Raising a lower bound one three-body moment at a time: 5 electrons in 4 orbitals of the vinoxy radical with its C2–O bond stretched to 2.70 Å

The vinoxy radical (C₂H₃O, SMILES [CH2]C=O, with its heavy atoms numbered from the left), with its C2–O bond stretched from 1.23 to 2.70 Å. It lies in the xy plane. We keep 5 electrons in 4 localized ROHF/6-31G orbitals of the doublet, and freeze the other 18. Filled in the mean field: 1 = σ(C2–O), 2 = p(O). Half filled: 3 = pz(O). Empty: 4 = σ*(C2–O).

Let a_p and b_p remove an up and a down electron from orbital p, and E_pq = a_p†a_q + b_p†b_q. Then H = Σ h_pq E_pq + ½ Σ (pq|rs) (E_pq E_rs − δ_qr E_ps) is defined by these rounded integrals, with h_pq = h_qp and (pq|rs) = (qp|rs) = (rs|pq). Any others are set to zero. That can drop small repulsion integrals. With that and the rounding, this H is only a model of the active space. Energies are in millihartree.
h11 = −2395, h22 = −2969, h33 = −3006, h44 = −1728, h14 = 719
(11|11) = 490, (11|22) = 521, (11|33) = 528, (11|44) = 430, (22|22) = 786, (22|33) = 720, (22|44) = 378, (33|33) = 813, (33|44) = 383, (44|44) = 505
(12|12) = 25, (13|13) = 25, (14|14) = 182, (23|23) = 40, (24|24) = 13, (34|34) = 14
(11|14) = −96, (22|14) = −215, (33|14) = −220, (44|14) = 45
(12|24) = −18, (13|34) = −18

E₀ is the lowest energy of this finite-basis H for N↑ = 3 up and N↓ = 2 down electrons. Write u_p = a_p†a_p and d_p = b_p†b_p for the occupations. ⟨H⟩ is linear in the moments, the expectation values of normal-ordered products, which make up the reduced density matrices (RDMs). As H is real, we can take the state to be real, so that a product and its adjoint have the same moment. Minimizing ⟨H⟩ over all values of the moments that meet a chosen set of necessary conditions is a semidefinite program, and gives a lower bound (the variational 2-RDM method, or bootstrap).

The N-representability conditions that we impose are:
- Sum rules: ⟨(N↑ − 3)X⟩ = ⟨(N↓ − 2)X⟩ = 0, where X is 1, a_p†a_q or b_p†b_q.
- Products of occupations have the moments of some probability distribution over determinants. Any other moment has the box bounds ±0.5.
- The square O†O has ⟨O†O⟩ ≥ 0 for every real combination O of the operators in a chosen basis, so that their moment matrix ⟨A†B⟩ is positive semidefinite. It has a block for each way of changing N↑ and N↓: a†a (with b†b and 1), a†b, b†a, aa, ba, bb, a†a†, a†b†, b†b†, a, b, a† and b†. Complete blocks give the P (pair), Q (hole pair) and G (particle–hole) conditions.

This H is small enough to diagonalize, so we do that first. To make a trial state, we take the main kets of the exact lowest state, and optimize and round their amplitudes. This trial state, which we don't normalize, gives an upper bound. In its kets, pq creates the singlet pair a_p†b_q† + a_q†b_p†, pp creates a_p†b_p†, and a lone p creates a_p†.
ψ = 20|11 22 3⟩ − 7|22 44 3⟩ − 5|22 34 1⟩
Its energy is U ≈ −8065.880, and its correlation energy, counted from its first ket, is 73. The orbitals hold 1.70, 2.00, 1.00 and 0.30 electrons. By the gap we mean U minus the lower bound, and by a gain or loss a rise or fall of the lower bound.

Let T be a product that moves one or two electrons, and let Π project on a pattern of occupations of some spin orbitals that T leaves alone, its spectators. The Cauchy–Schwarz inequality gives |⟨ΠT⟩| ≤ √(⟨ΠT†T⟩⟨ΠTT†⟩), which is the condition from a 2×2 moment matrix. For T = a1†a2, say, T†T = u2(1 − u1) and TT† = u1(1 − u2). So the right side has the probabilities of the determinants that ΠT acts on and leads to, and our distribution gives both. With one spectator for a T that moves two electrons, or two for a T that moves one, the left sides for all the patterns share a single new three-body moment z: the average of T times the spectators' occupations. Each confines z to an interval, and if the intervals don't meet, the minimizer is ruled out.

We start with these operators in the basis:
Complete blocks: a†a†, a†b†, b†b†
The bound is then −8310.1.

At each step we add one three-body moment with its inequalities. A candidate's conflict is the highest lower end of its intervals minus the lowest upper end, which is never positive in a true state. We work it out for every new moment whose patterns can all occur. Where it is positive, we shortlist the moments with the largest conflicts, the best by a cheap score that uses ψ, and a few at random. We try each candidate by solving again, and keep the best. Those that we show or work through are picked afterwards: the winner, and a random sample of the others. Choices are made before rounding, and ties or very near ties are broken arbitrarily. Gains, losses and computed bounds follow from the rounded gaps, so a very small gain or loss shows as zero. Moments, matrix entries, weights and other diagnostics are each rounded from unrounded values, so they can disagree in the last digits, or show as zero when small. Numbers are computed in floating point unless they are called proved. Proved bounds are rounded outwards, and the windows between them come from the printed numbers, as do percentages. By the minimizer we mean the optimal moments, taken near their analytic centre if they aren't unique.

Step 1. The gap is 244.2. We try 13 candidates, and show 9.
The minimizer's likeliest determinants have these probabilities (and in ψ): u1u2u3d1d2 0.64 (0.80), u2u3u4d2d3 0.18 (0.0000), u2u3u4d2d4 0.10 (0.10), u2u3u4d1d2 0.086 (0.0000), u1u2u4d1d2 0.0003 (0.0000).
(a) Take T = a1†a4 and z = ⟨d1d3T⟩. The minimizer has ⟨T⟩ = 0.03 (−0.07 in ψ; coefficient 1438 in ⟨H⟩, counting every term with this moment), ⟨d1T⟩ = 0.04 (0.00 in ψ; coefficient −192 in ⟨H⟩) and ⟨d3T⟩ = 0.37 (0.00 in ψ; coefficient −440 in ⟨H⟩).
For d1 = 1 and d3 = 1, |z| ≤ √(0 × 0) = 0.00.
For d1 = 1 and d3 = 0, |⟨d1T⟩ − z| ≤ √(0.086 × 0.64) = 0.23, so −0.19 ≤ z ≤ 0.27.
For d1 = 0 and d3 = 1, |⟨d3T⟩ − z| ≤ √(0.18 × 0) = 0.00, so 0.37 ≤ z ≤ 0.37.
For d1 = 0 and d3 = 0, |⟨T⟩ − ⟨d1T⟩ − ⟨d3T⟩ + z| ≤ √(0.10 × 0.00017) = 0.00, so 0.38 ≤ z ≤ 0.38.
The conflict is 0.38, and adding z gains 5.2.
(b) Take T = a1†a4 and z = ⟨d3d4T⟩. The minimizer has ⟨T⟩ = 0.03 (−0.07 in ψ; coefficient 1438 in ⟨H⟩), ⟨d3T⟩ = 0.37 (0.00 in ψ; coefficient −440 in ⟨H⟩) and ⟨d4T⟩ = −0.38 (−0.07 in ψ; coefficient 90 in ⟨H⟩).
For d3 = 1 and d4 = 1, |z| ≤ √(0 × 0) = 0.00.
For d3 = 1 and d4 = 0, |⟨d3T⟩ − z| ≤ √(0.18 × 0) = 0.00, so 0.37 ≤ z ≤ 0.37.
For d3 = 0 and d4 = 1, |⟨d4T⟩ − z| ≤ √(0.10 × 0.00017) = 0.00, so −0.38 ≤ z ≤ −0.38.
For d3 = 0 and d4 = 0, |⟨T⟩ − ⟨d3T⟩ − ⟨d4T⟩ + z| ≤ √(0.086 × 0.64) = 0.23, so −0.27 ≤ z ≤ 0.19.
The conflict is 0.75, and adding z gains 51.0.
Other candidates:
T | spectators | conflict | gain
b1†b4 | u1, d2 | 0.18 | 19.9
b1†b4 | u1, d3 | 0.18 | 19.9
b1†b4 | u4, d2 | 0.18 | 28.7
b1†b4 | u4, d3 | 0.18 | 28.7
a1†b1†b4a4 | d3 | 0.17 | 17.8
a1†b3†b4a3 | d2 | 0.0064 | 0.0
a3†b4†b3a4 | d1 | 0.015 | 0.0
We keep T = a1†a4 with spectators d3 and d4.

Step 2. The gap is 193.2. We try 14 candidates, and show 10.
Take T = b1†b4 and z = ⟨u4d2T⟩. The minimizer has ⟨T⟩ = −0.25 (0.20 in ψ; coefficient 1438 in ⟨H⟩), ⟨u4T⟩ = −0.45 (0.00 in ψ; coefficient 90 in ⟨H⟩) and ⟨d2T⟩ = −0.25 (0.20 in ψ; coefficient −394 in ⟨H⟩).
For u4 = 1 and d2 = 1, |z| ≤ √(0.049 × 0.029) = 0.04.
For u4 = 1 and d2 = 0, |⟨u4T⟩ − z| ≤ √(0.000020 × 0.00015) = 0.00, so −0.45 ≤ z ≤ −0.45.
For u4 = 0 and d2 = 1, |⟨d2T⟩ − z| ≤ √(0.153 × 0.27) = 0.20, so −0.45 ≤ z ≤ −0.05.
For u4 = 0 and d2 = 0, |⟨T⟩ − ⟨u4T⟩ − ⟨d2T⟩ + z| ≤ √(0.000066 × 0) = 0.00, so −0.45 ≤ z ≤ −0.45.
The conflict is 0.41, and adding z gains 47.5.
Other candidates:
T | spectators | conflict | gain
b1†b4 | u1, d2 | 0.082 | 3.7
b1†b4 | u3, d2 | 0.49 | 6.0
b1†b4 | u3, d3 | 0.49 | 6.0
a1†b1†b2a2 | d4 | 0.0019 | 0.0
a1†b1†b4a4 | d3 | 0.0076 | 0.0
a3†b3†b1a4 | d4 | 0.0055 | 0.0
a1†b4†b1a4 | d2 | 0.0062 | 0.0
a1†b4†b1a4 | d3 | 0.0062 | 0.0
a3†b4†b3a4 | d1 | 0.068 | 0.0
We keep T = b1†b4 with spectators u4 and d2.

Step 3. The gap is 145.7. We try 14 candidates, and show 9.
(a) Take T = a1†b1†b2a2 and z = ⟨d4T⟩. The minimizer has ⟨T⟩ = −0.00970 (0.000 in ψ; coefficient 50 in ⟨H⟩).
For d4 = 1, |z| ≤ √(0.063 × 0) = 0.00000.
For d4 = 0, |⟨T⟩ − z| ≤ √(0.2634 × 0.0003042) = 0.00895, so −0.01865 ≤ z ≤ −0.00075.
The conflict is 0.00075, and adding z gains 0.0.
(b) Take T = a3†b4†b3a4 and z = ⟨d2T⟩. The minimizer has ⟨T⟩ = 0.0080 (0.05 in ψ; coefficient 28 in ⟨H⟩).
For d2 = 1, |z| ≤ √(0.0000053 × 0.088) = 0.0007.
For d2 = 0, |⟨T⟩ − z| ≤ √(0 × 0) = 0.0000, so 0.0080 ≤ z ≤ 0.0080.
The conflict is 0.0073, and adding z gains 0.0.
Other candidates:
T | spectators | conflict | gain
a1†b1†b3a3 | d4 | 0.00062 | 0.0
a1†b1†b4a4 | d2 | 0.31 | 13.4
a1†b1†b4a4 | d3 | 0.31 | 13.4
a2†b2†b4a4 | d3 | 0.012 | 0.1
a1†b3†b4a3 | d1 | 0.0062 | 0.0
a3†b3†b4a4 | d2 | 0.011 | 0.0
a1†b4†b1a4 | d2 | 0.31 | 13.4
We keep T = a1†b4†b1a4 with spectator d2.

Step 4. The gap is 132.3. We try 14 candidates, and show 8.
The minimizer's likeliest determinants have these probabilities (and in ψ): u1u2u3d3d4 0.31 (0.0000), u1u2u3d1d3 0.26 (0.0000), u2u3u4d1d3 0.23 (0.0000), u2u3u4d3d4 0.20 (0.0000), u1u3u4d1d3 0.0004 (0.0000), u1u2u4d2d3 0.0003 (0.050), u1u2u4d1d2 0.0002 (0.0000).
(a) Take T = a1†a4 and z = ⟨d1d4T⟩. The minimizer has ⟨T⟩ = 0.00 (−0.07 in ψ; coefficient 1438 in ⟨H⟩), ⟨d1T⟩ = −0.25 (0.00 in ψ; coefficient −192 in ⟨H⟩) and ⟨d4T⟩ = −0.25 (−0.07 in ψ; coefficient 90 in ⟨H⟩).
For d1 = 1 and d4 = 1, |z| ≤ √(0 × 0) = 0.00.
For d1 = 1 and d4 = 0, |⟨d1T⟩ − z| ≤ √(0.234 × 0.26) = 0.25, so −0.50 ≤ z ≤ 0.00.
For d1 = 0 and d4 = 1, |⟨d4T⟩ − z| ≤ √(0.198 × 0.31) = 0.25, so −0.50 ≤ z ≤ 0.00.
For d1 = 0 and d4 = 0, |⟨T⟩ − ⟨d1T⟩ − ⟨d4T⟩ + z| ≤ √(0 × 0) = 0.00, so −0.50 ≤ z ≤ −0.50.
The conflict is 0.50, and adding z gains 56.2.
(b) Take T = a2†b2†b1a4 and z = ⟨d4T⟩. The minimizer has ⟨T⟩ = 0.0112 (0.000 in ψ; coefficient −36 in ⟨H⟩).
For d4 = 1, |z| ≤ √(0 × 0.00012) = 0.0000.
For d4 = 0, |⟨T⟩ − z| ≤ √(0.00040 × 0) = 0.0000, so 0.0112 ≤ z ≤ 0.0112.
The conflict is 0.0112, and adding z gains 0.1.
Other candidates:
T | spectators | conflict | gain
a1†a4 | d2, d3 | 0.49 | 56.2
a1†a4 | d2, d4 | 0.49 | 24.0
a1†b1†b2a2 | d3 | 0.0089 | 0.1
a2†b1†b2a4 | d3 | 0.0010 | 0.0
a2†b2†b1a4 | d3 | 0.011 | 0.1
a3†b3†b1a4 | d4 | 0.0085 | 0.1
We keep T = a1†a4 with spectators d1 and d4.

Step 5. The gap is 76.1. We try 14 candidates, and show 9.
(a) Take T = a3†b1†b3a4 and z = ⟨d2T⟩. The minimizer has ⟨T⟩ = −0.340 (0.20 in ψ; coefficient −36 in ⟨H⟩).
For d2 = 1, |z| ≤ √(0.307 × 0.2176) = 0.258.
For d2 = 0, |⟨T⟩ − z| ≤ √(0 × 0) = 0.000, so −0.340 ≤ z ≤ −0.340.
The conflict is 0.082, and adding z gains 0.3.
(b) Take T = a1†b3†b1a3 and z = ⟨d2T⟩. The minimizer has ⟨T⟩ = −0.311 (0.00 in ψ; coefficient 50 in ⟨H⟩).
For d2 = 1, |z| ≤ √(0.1906 × 0.307) = 0.242.
For d2 = 0, |⟨T⟩ − z| ≤ √(0 × 0) = 0.000, so −0.311 ≤ z ≤ −0.311.
The conflict is 0.069, and adding z gains 0.3.
Other candidates:
T | spectators | conflict | gain
b1†b4 | u3, d2 | 0.31 | 4.5
a1†b1†b2a2 | d3 | 0.0041 | 0.0
a1†b1†b3a3 | d2 | 0.0044 | 0.0
a3†b1†b3a4 | d4 | 0.081 | 0.3
a1†b3†b4a3 | d2 | 0.12 | 0.5
a1†b4†b3a3 | d2 | 0.0055 | 0.0
a3†b4†b3a4 | d1 | 0.12 | 0.4
We keep T = b1†b4 with spectators u3 and d2.

Step 6. The gap is 71.6. We try 13 candidates, and show 6.
(a) Take T = b1†b4 and z = ⟨u2d2T⟩. The minimizer has ⟨T⟩ = 0.05 (0.20 in ψ; coefficient 1438 in ⟨H⟩), ⟨u2T⟩ = 0.34 (0.20 in ψ; coefficient −430 in ⟨H⟩) and ⟨d2T⟩ = 0.05 (0.20 in ψ; coefficient −394 in ⟨H⟩).
For u2 = 1 and d2 = 1, |z| ≤ √(0.279 × 0.42) = 0.34.
For u2 = 1 and d2 = 0, |⟨u2T⟩ − z| ≤ √(0.0035 × 0.0054) = 0.00, so 0.34 ≤ z ≤ 0.34.
For u2 = 0 and d2 = 1, |⟨d2T⟩ − z| ≤ √(0 × 0) = 0.00, so 0.05 ≤ z ≤ 0.05.
For u2 = 0 and d2 = 0, |⟨T⟩ − ⟨u2T⟩ − ⟨d2T⟩ + z| ≤ √(0 × 0.00017) = 0.00, so 0.34 ≤ z ≤ 0.34.
The conflict is 0.29, and adding z gains 9.6.
(b) Take T = a2†b2†b1a4 and z = ⟨d4T⟩. The minimizer has ⟨T⟩ = −0.0052 (0.000 in ψ; coefficient −36 in ⟨H⟩).
For d4 = 1, |z| ≤ √(0 × 0.16) = 0.0000.
For d4 = 0, |⟨T⟩ − z| ≤ √(0.00017 × 0.00046) = 0.0003, so −0.0055 ≤ z ≤ −0.0049.
The conflict is 0.0049, and adding z gains 0.0.
Other candidates:
T | spectators | conflict | gain
b1†b4 | u2, d3 | 0.29 | 9.6
a1†b2†b4a2 | d3 | 0.0064 | 0.0
a2†b2†b4a4 | d1 | 0.0061 | 0.0
a1†b4†b2a2 | d1 | 0.0056 | 0.0
We keep T = b1†b4 with spectators u2 and d2.

Step 7. The gap is 62.0. We try 12 candidates, and show 6.
The minimizer's likeliest determinants have these probabilities (and in ψ): u1u2u3d1d2 0.36 (0.80), u2u3u4d2d3 0.25 (0.0000), u1u2u3d2d3 0.19 (0.0000), u1u2u3d2d4 0.083 (0.050), u2u3u4d1d2 0.062 (0.0000), u2u3u4d2d4 0.047 (0.10), u1u2u4d1d2 0.0029 (0.0000).
(a) Take T = a1†b1†b4a4 and z = ⟨d2T⟩. The minimizer has ⟨T⟩ = −0.40 (−0.28 in ψ; coefficient 364 in ⟨H⟩).
For d2 = 1, |z| ≤ √(0.047 × 0.36) = 0.13.
For d2 = 0, |⟨T⟩ − z| ≤ √(0.00048 × 0.0015) = 0.00, so −0.40 ≤ z ≤ −0.40.
The conflict is 0.27, and adding z gains 40.5.
(b) Take T = a3†b3†b4a4 and z = ⟨d2T⟩. The minimizer has ⟨T⟩ = 0.0164 (0.000 in ψ; coefficient 28 in ⟨H⟩).
For d2 = 1, |z| ≤ √(0.000068 × 0.190) = 0.0036.
For d2 = 0, |⟨T⟩ − z| ≤ √(0 × 0.0015) = 0.0000, so 0.0164 ≤ z ≤ 0.0164.
The conflict is 0.0128, and adding z gains 0.0.
Other candidates:
T | spectators | conflict | gain
a2†b2†b4a4 | d1 | 0.010 | 0.0
a1†b3†b4a3 | d1 | 0.014 | 0.0
a1†b4†b3a3 | d1 | 0.011 | 0.0
a1†b4†b3a3 | d2 | 0.011 | 0.0
We keep T = a1†b1†b4a4 with spectator d2.

Step 8. The gap is 21.49. We try 13 candidates, and show 9.
(a) Take T = a3†b3†b4a4 and z = ⟨d1T⟩. The minimizer has ⟨T⟩ = −0.029 (0.000 in ψ; coefficient 28 in ⟨H⟩).
For d1 = 1, |z| ≤ √(0 × 0.13) = 0.000.
For d1 = 0, |⟨T⟩ − z| ≤ √(0.00015 × 0.076) = 0.003, so −0.032 ≤ z ≤ −0.026.
The conflict is 0.026, and adding z gains 0.22.
(b) Take T = a2†b4†b2a4 and z = ⟨d1T⟩. The minimizer has ⟨T⟩ = −0.039 (0.00 in ψ; coefficient 26 in ⟨H⟩).
For d1 = 1, |z| ≤ √(0 × 0) = 0.000.
For d1 = 0, |⟨T⟩ − z| ≤ √(0.0108 × 0.030) = 0.018, so −0.057 ≤ z ≤ −0.021.
The conflict is 0.021, and adding z gains 0.00.
Other candidates:
T | spectators | conflict | gain
a1†a4 | d1, d3 | 0.0083 | 0.05
a1†b2†b1a2 | d4 | 0.0072 | 0.00
a2†b2†b4a4 | d3 | 0.022 | 0.14
a3†b3†b4a4 | d2 | 0.026 | 0.22
a2†b4†b2a4 | d3 | 0.021 | 0.00
a3†b4†b3a4 | d1 | 0.037 | 0.06
a3†b4†b3a4 | d2 | 0.037 | 0.06
We keep T = a3†b3†b4a4 with spectator d1.

Step 9. The gap is 21.27. We try 12 candidates, and show 8.
(a) Take T = a1†a4 and z = ⟨d2d4T⟩. The minimizer has ⟨T⟩ = −0.1122 (−0.07 in ψ; coefficient 1438 in ⟨H⟩), ⟨d2T⟩ = −0.1493 (−0.07 in ψ; coefficient −430 in ⟨H⟩) and ⟨d4T⟩ = −0.1146 (−0.07 in ψ; coefficient 90 in ⟨H⟩).
For d2 = 1 and d4 = 1, |z| ≤ √(0.08205 × 0.0890) = 0.0855.
For d2 = 1 and d4 = 0, |⟨d2T⟩ − z| ≤ √(0.1415 × 0.4543) = 0.2535, so −0.4028 ≤ z ≤ 0.1042.
For d2 = 0 and d4 = 1, |⟨d4T⟩ − z| ≤ √(0.02740 × 0.0310) = 0.0291, so −0.1437 ≤ z ≤ −0.0855.
For d2 = 0 and d4 = 0, |⟨T⟩ − ⟨d2T⟩ − ⟨d4T⟩ + z| ≤ √(0.02565 × 0.1298) = 0.0577, so −0.2094 ≤ z ≤ −0.0940.
The conflict is 0.0085, and adding z gains 0.06.
(b) Take T = a1†b2†b1a2 and z = ⟨d4T⟩. The minimizer has ⟨T⟩ = −0.0245 (0.000 in ψ; coefficient 50 in ⟨H⟩).
For d4 = 1, |z| ≤ √(0 × 0.00000012) = 0.0000.
For d4 = 0, |⟨T⟩ − z| ≤ √(0.0257 × 0.01116) = 0.0169, so −0.0414 ≤ z ≤ −0.0076.
The conflict is 0.0076, and adding z gains 0.00.
Other candidates:
T | spectators | conflict | gain
a1†a4 | d1, d3 | 0.0086 | 0.06
a1†b2†b1a2 | d3 | 0.0076 | 0.00
a2†b2†b1a4 | d4 | 0.0054 | 0.06
a2†b2†b4a4 | d1 | 0.026 | 0.22
a2†b4†b2a4 | d1 | 0.022 | 0.00
a3†b4†b3a4 | d2 | 0.031 | 0.05
We keep T = a2†b2†b4a4 with spectator d1.

With 9 three-body moments, the bound is −8086.93 and the gap is 21.05. We stop here, because our limited search finds no candidate that gains much, though a wider one might. This is what each of the earlier moments is now worth:
T | spectators | gain when added | loss if removed now
a1†a4 | d3, d4 | 51.0 | 0.48
b1†b4 | u4, d2 | 47.5 | 27.0
a1†b4†b1a4 | d2 | 13.4 | 39.2
a1†a4 | d1, d4 | 56.2 | 111.0
b1†b4 | u3, d2 | 4.5 | 54.9
b1†b4 | u2, d2 | 9.6 | 50.4
a1†b1†b4a4 | d2 | 40.5 | 40.8
a3†b3†b4a4 | d1 | 0.22 | 0.30
Adding all the 231 other such moments whose patterns can all occur would leave a gap of 20.85.
For comparison, complete P, Q and G conditions with our distribution over determinants but none of these inequalities would leave a gap of 0.625. Adding the T1 and T2 conditions as well, ⟨O†O + OO†⟩ ≥ 0 for every cubic O, would leave 0.622.

The sum-of-squares certificate for the conditions that we chose, rounded to rational numbers and verified in exact arithmetic, proves E₀ ≥ −8086.93.

With the trial state, we have proved −8086.93 ≤ E₀ ≤ −8065.87, a window of 21.06, or 29% of ψ's correlation energy. Our earlier diagonalization gave E₀ ≈ −8066.50, so the lower bound is off by 20.43 and the upper by 0.63.